Lower bounds from smaller clusters, for charges (−1, −1, −2, +4) of masses (3, 3, 3, 1) in a plane

Four point charges move in a continuous plane, with H = Σ pᵢ²/2mᵢ + Σᵢ<ⱼ qᵢqⱼ/rᵢⱼ and ħ = 1. Particles 1 to 4 have charges −1, −1, −2, +4 and masses 3, 3, 3, 1. E is the bottom of the spectrum, at zero total momentum, with identical particles symmetric in space. Labels such as 14 name groups of particles. Bound E by splitting H.

Bounds are rounded outwards (lower ones down, upper ones up). Gaps, and percentages of them, come from the printed numbers.

If H is split into pieces, E is at least the sum of their ground energies. An attraction −g/r with kinetic energy νk²/2, where the momentum k is conjugate to the separation, has the ground energy −2g²/ν. An isolated pair has ν = 1/mᵢ + 1/mⱼ:
attracting pairs | g | ν | energy alone
14, 24 | 4 | 4/3 | −24
34 | 8 | 4/3 | −96

Drop the repulsions (12, 13, 23) and divide each particle's kinetic energy equally among its attractions. Rounded down, the pairs get ν₁₄ = ν₂₄ = ν₃₄ = 2/3, so E ≥ −2[2 × 16/(2/3) + 64/(2/3)] = −288.00. Better, particle 4 gives 0.17 to 14, 0.17 to 24 and 0.66 to 34. Then ν₁₄ = ν₂₄ = 0.5033; ν₃₄ = 0.9933, and E ≥ −2[2 × 16/0.5033 + 64/0.9933] ≥ −256.03.

At zero total momentum p₁ can be eliminated, and any combination Σcₙpₙ with cⱼ − cᵢ = 1 (and c₁ = 0) is conjugate to the separation of i and j. A semidefinite program picks
k₁₄ = 0.63p₂ + 0.715p₃ + p₄, ν₁₄ = 0.839
k₂₄ = −0.63p₂ + 0.086p₃ + 0.37p₄, ν₂₄ = 0.839
k₃₄ = −0.439p₃ + 0.561p₄, ν₃₄ = 1.194
To three decimals, Σνk² is 0.666p₂² + 0.665p₃² + 1.33p₄² + 0.665p₂·p₃ + 0.666p₂·p₄ + 0.665p₃·p₄, and twice the kinetic energy is 0.667p₂² + 0.667p₃² + 1.333p₄² + 0.667p₂·p₃ + 0.667p₂·p₄ + 0.667p₃·p₄. Unrounded, the latter minus the former is positive semidefinite. So E ≥ −2[2 × 16/0.839 + 64/1.194] ≥ −183.49.

A triple can also keep part of a repulsion. Each takes a positive part of the kinetic form, which fixes its three ν (rounded here, with their shares of the isolated values; the rest of each is spent in triples that lack that pair). Its energy is at least inf (hφ)/φ for its Hamiltonian h and any φ > 0 (Barta). Here log φ is a polynomial of 255 terms in compactified distances, and Bernstein expansions verify the infimum. With optimized shares:
124: potential −1.16/r₁₄ − 1.16/r₂₄ + 1/r₁₂, with ν₁₄ = 0.3384 (25%), ν₂₄ = 0.3384 (25%), ν₁₂ = 0.1386 (21%). Its pair 14 alone would have −7.953, and the triple is above −10.117.
134 (and likewise 234): potential −2.84/r₁₄ − 4/r₃₄ + 2/r₁₃, with ν₁₄ = 0.7891 (59%), ν₃₄ = 0.6613 (50%), ν₁₃ = 0.2874 (43%). Its pair 34 alone would have −48.39, and the triple is above −54.566.
So E ≥ −10.117 − 2 × 54.566 ≥ −119.25.

From above, 200 correlated Gaussians give E ≤ −115.33, in ball arithmetic. Relative to that energy:
pieces | E ≥ | gap | seconds
pairs, equal shares | −288.00 | 150% | –
pairs, tuned shares | −256.03 | 122% | –
pairs, mixed momenta | −183.49 | 59% | 0.02
triples | −119.25 | 3.4% | 70
Thus −119.25 ≤ E ≤ −115.33, from the row for triples. Triples close 94% of the gap that pairs leave.

The rest is uncertified. The triples' own trial energies add up to −118.47, so up to about 20% of their gap comes from bounding them, and the rest from the splitting. With the repulsions dropped, the best triples would give about −177. In the Gaussian state the repulsion is 5.98 (12) and 34.1 (13, 23), or 59% of the pairs' gap of 68.16. Each triple's mean in that state exceeds its bound. The last column is the loss, relative to |E|, of the best splitting without that triple and its copies.
triple | mean | excess, over all copies | loss without it
124 | −8.986 | 1.131 | 5.7%
134 (×2) | −53.172 | 2.788 | 43%

The relaxations' optimal ⟨1/r⟩, beside the Gaussian state's:
pairs | coupling | pairs' optimum | triples' optimum | Gaussians
12 | +1 | dropped | 5.3 | 5.98
13, 23 | +2 | dropped | 8.4 | 8.52
14, 24 | −4 | 19.1 | 11 | 10.1
34 | −8 | 26.8 | 24 | 23.8